A band-filling lower bound for the Hubbard model on the cubic lattice of linked octahedra at n = 1

Spin-½ electrons move on an infinite three-dimensional lattice with sites A, B, C, D, E and F in each cell. Each cell's bonds, with the far end's cell offset in brackets, are of two types:
  α: A–B, A–C, A–E, A–F, B–C, B–D, B–F, C–D, C–E, D–E, D–F, E–F
  β: A–D(1,0,0), B–E(0,1,0), C–F(0,0,1)
Each site has five bonds.

  H = −Σ_bonds t T_ij + Σ_sites U d_i,

with T_ij = Σ_σ (c†_iσ c_jσ + h.c.), n_i = n_i↑ + n_i↓ and d_i = n_i↑ n_i↓. Here t = 1 and U = 12. There is n = 1 electron per site, and e is the ground-state energy per site. How well does Pauli's principle for the Hubbard operators bound e?

Bounds are rounded outwards (lower ones down, upper ones up). Gaps and percentages come from the printed numbers.

All sites are equivalent, so a ground state averaged over lattice symmetries and spin rotations has ⟨n_iσ⟩ = 1/2. Split c_σ into ξ_σ = c_σ(1 − n_−σ) and η_σ = c_σ n_−σ. Their mean anticommutators are 1/2 and 1/2, with no cross term. On a site Σ_σ η†η = 2d and ξ†η = 0, so for any μ and λ, H − μN is a quadratic form in (ξ, η). Each level ε of the hopping matrix gives it the block [[ε − μ, ε − λ], [ε − λ, ε − μ + 6]]. Since 0 ≤ A†A ≤ {A, A†} for any sum A of these operators, the matching block of occupations lies between 0 and diag(1/2, 1/2). Its least energy f is the sum of the negative eigenvalues of that diagonal matrix times the form's block. They solve E² − τE + D = 0, with τ the product's trace and D its determinant. With both spins,
  e ≥ μ + 2 avg f(ε),
where avg is the mean over the levels.

Let w sum the products of t over the walks of j steps from A to each site. By j:
    1: 1 on B, C, E, F, D(1,0,0). Σw² = 5.
    2: 5 on A; 4 on D; 2 on B, C, E, F; 1 on B(0,−1,0), C(0,0,−1), F(0,0,1), E(0,1,0), B(1,0,0), C(1,0,0), E(1,0,0), F(1,0,0). Σw² = 65.
    3: 14 on 4 sites; 9 on D(1,0,0); 8 on A, D; 4 on A(−1,0,0), A(1,0,0); 2 on 8 sites; 1 on 20 sites. Σw² = 1077.
    4: 65 on A; 60 on D; 46 on 4 sites; 18 on 8 sites; 16 on D(1,0,0); 8 on A(−1,0,0), A(1,0,0); 4 on 25 sites; 2 on 8 sites; 1 on 24 sites. Σw² = 19721.
    5: 235 on 4 sites; 200 on A; 192 on D; 137 on D(1,0,0); 76 on A(−1,0,0), A(1,0,0); 62 on 8 sites; 32 on 4 sites; 31 on 12 sites; 23 on 4 sites; 16 on 9 sites; 8 on 5 sites; 5 on 24 sites; 4 on 16 sites; 2 on 8 sites; 1 on 32 sites. Σw² = 380125.
    6: 1077 on A; 1016 on D; 924 on 4 sites; 448 on D(1,0,0); 360 on 8 sites; 256 on A(−1,0,0), A(1,0,0); 148 on 4 sites; 146 on 8 sites; 144 on 4 sites; 129 on 8 sites; 92 on D(2,0,0); 84 on 4 sites; 70 on 4 sites; 64 on D(−1,0,0); 41 on 16 sites; 39 on 8 sites; 22 on 8 sites; 16 on 10 sites; 12 on 8 sites; 10 on 16 sites; 8 on 4 sites; 6 on 12 sites; 5 on 8 sites; 4 on 24 sites; 2 on 8 sites; 1 on 40 sites. Σw² = 7560057.
The moment M_j = avg ε^j is (−1)^j w at the start, and M_2j = Σw². These and longer walks give M_1 = 0, M_2 = 5, M_3 = −8, M_4 = 65, M_5 = −200, M_6 = 1077, M_7 = −4144 and M_8 = 19721.

A site's |t| add up to 5, so x = ε/5 lies in [−1, 1], and any polynomial p(x) ≤ f there gives a bound. It suffices that p ≤ 0, p ≤ τ and p² − τp + D ≥ 0, which exact root isolation confirms. The mean of x^j is M_j/5^j.
  μ = 2.7, λ = 0: τ = ε + 0.3, D = 0.15ε − 2.2275, p = −1.67x² + 2.5x − 1.387, and 2.7 + 2(−1.387 − 1.67 × 0.2) gives e ≥ −0.7420.
  μ = 2.9, λ = 0.2: τ = ε + 0.1, D = 0.15ε − 2.2575, p = 0.527x⁴ − 0.067x³ − 1.933x² + 2.653x − 1.461, and 2.9 + 2(−1.461 − 1.933 × 0.2 − 0.067 × (−0.064) + 0.527 × 0.104) gives e ≥ −0.6771.
  μ = 3.5, λ = 0.2: τ = ε − 0.5, D = −0.15ε − 2.1975, p = −0.474x⁶ + 0.007x⁵ + 1.081x⁴ − 0.104x³ − 2.06x² + 2.662x − 1.754, and 3.5 + 2(−1.754 − 2.06 × 0.2 − 0.104 × (−0.064) + 1.081 × 0.104 + 0.007 × (−0.064) − 0.474 × 0.068928) gives e ≥ −0.6601.
For the last, with each entry rounded from its exact value:
ε | τ | D | roots | f | p
−5 | −5.500 | −1.448 | −5.752, 0.252 | −5.752 | −5.772
−3.75 | −4.250 | −1.635 | −4.605, 0.355 | −4.605 | −4.609
−2.5 | −3.000 | −1.823 | −3.518, 0.518 | −3.518 | −3.527
−1.25 | −1.750 | −2.010 | −2.541, 0.791 | −2.541 | −2.543
0 | −0.500 | −2.198 | −1.753, 1.253 | −1.753 | −1.754
1.25 | 0.750 | −2.385 | −1.214, 1.964 | −1.214 | −1.215
2.5 | 2.000 | −2.573 | −0.890, 2.890 | −0.890 | −0.891
3.75 | 3.250 | −2.760 | −0.699, 3.949 | −0.699 | −0.701
5 | 4.500 | −2.948 | −0.580, 5.080 | −0.580 | −0.642

Upper bounds come from trial states. Uncorrelated sites, filled at random so as to minimize just the on-site terms, have energy 0. A Hartree–Fock state in a doubled cell (local spins up to 0.47, hardly any net spin) gives e ≤ −0.3200. Separate rods holding 13/15 of the bonds, in matrix-product states of bond dimension 120, give e ≤ −0.3188. A gap is the distance from a lower bound to −0.3200, relative to the energy 0.3200 gained over the uncorrelated sites.

Higher degrees use longer walks:
highest degree allowed | μ | λ | lower bound | gap | seconds
2 | 2.7 | 0 | −0.7420 | 132% | 0.3
4 | 2.9 | 0.2 | −0.6771 | 112% | 0.1
6 | 3.5 | 0.2 | −0.6601 | 106% | 0.2
8 | 3.69 | 0.19 | −0.6584 | 106% | 0.3
12 | 2.44 | 0.19 | −0.6582 | 106% | 0.5
16 | 3.99 | 0.19 | −0.6582 | 106% | 0.9
24 | 3.79 | 0.19 | −0.6582 | 106% | 2

Bounding the two parts of H separately gives −1.7724 for the free band (at degree 24) and 0 for the on-site term, a gap of 454%. The table's last row closes 77% of that. With λ = μ, so that no multiple of ξ†η = 0 is added to H − μ Σ c†c, degree 24 gives −1.0635 in place of −0.6582.

Anderson's bound instead spreads one cell of H − μN over equivalent terms of an operator h on the sites A000 B000 C000 D000 E000 F001, numbered from 1, and takes its lowest level over all particle numbers. Sites are named by position, so B100 is site B of cell (1,0,0). The best weights, at μ = 5.87, round to
  h = −2.32(T_12 + T_15 + T_24 + T_45)/4 − 9.68(T_13 + T_23 + T_34 + T_35)/4 − 3 T_36 + 13.8(d_1 + d_2 + d_4 + d_5)/4 + 51.8 d_3 + 6.4 d_6 − 7.94(n_1 + n_2 + n_4 + n_5)/4 − 25.06 n_3 − 2.22 n_6.
With 0, 1, 2, … electrons the lowest levels are about 0.00, −26.44, −32.30, −34.51, −36.24, −37.95, −38.510, −37.97, −36.65, −34.49, −31.92, −26.41, 1.56. The proved minimum gives e ≥ [−38.5100 + 5.87 × 6]/6 ≥ −0.5484. A separate certificate, not shown, has less rounded coefficients, and its own minimum over all particle numbers gives −0.5483.
Below, n varies, and new upper bounds are from mean-field states.
n | separate parts | degree 24 | cluster | upper bound
1/4 | −1.0904 | −1.0756 | −1.1662 | −0.9036
1/2 | −1.5616 | −1.4045 | −1.5245 | −0.9963
3/4 | −1.7445 | −1.3035 | −1.3206 | −0.7916
1 | −1.7724 | −0.6582 | −0.5483 | −0.3200
The cluster beats the degree-24 bound at n = 1.

Result: −0.5483 ≤ e ≤ −0.3200, a gap of 71%. The lower bound comes from the separate certificate for the cluster.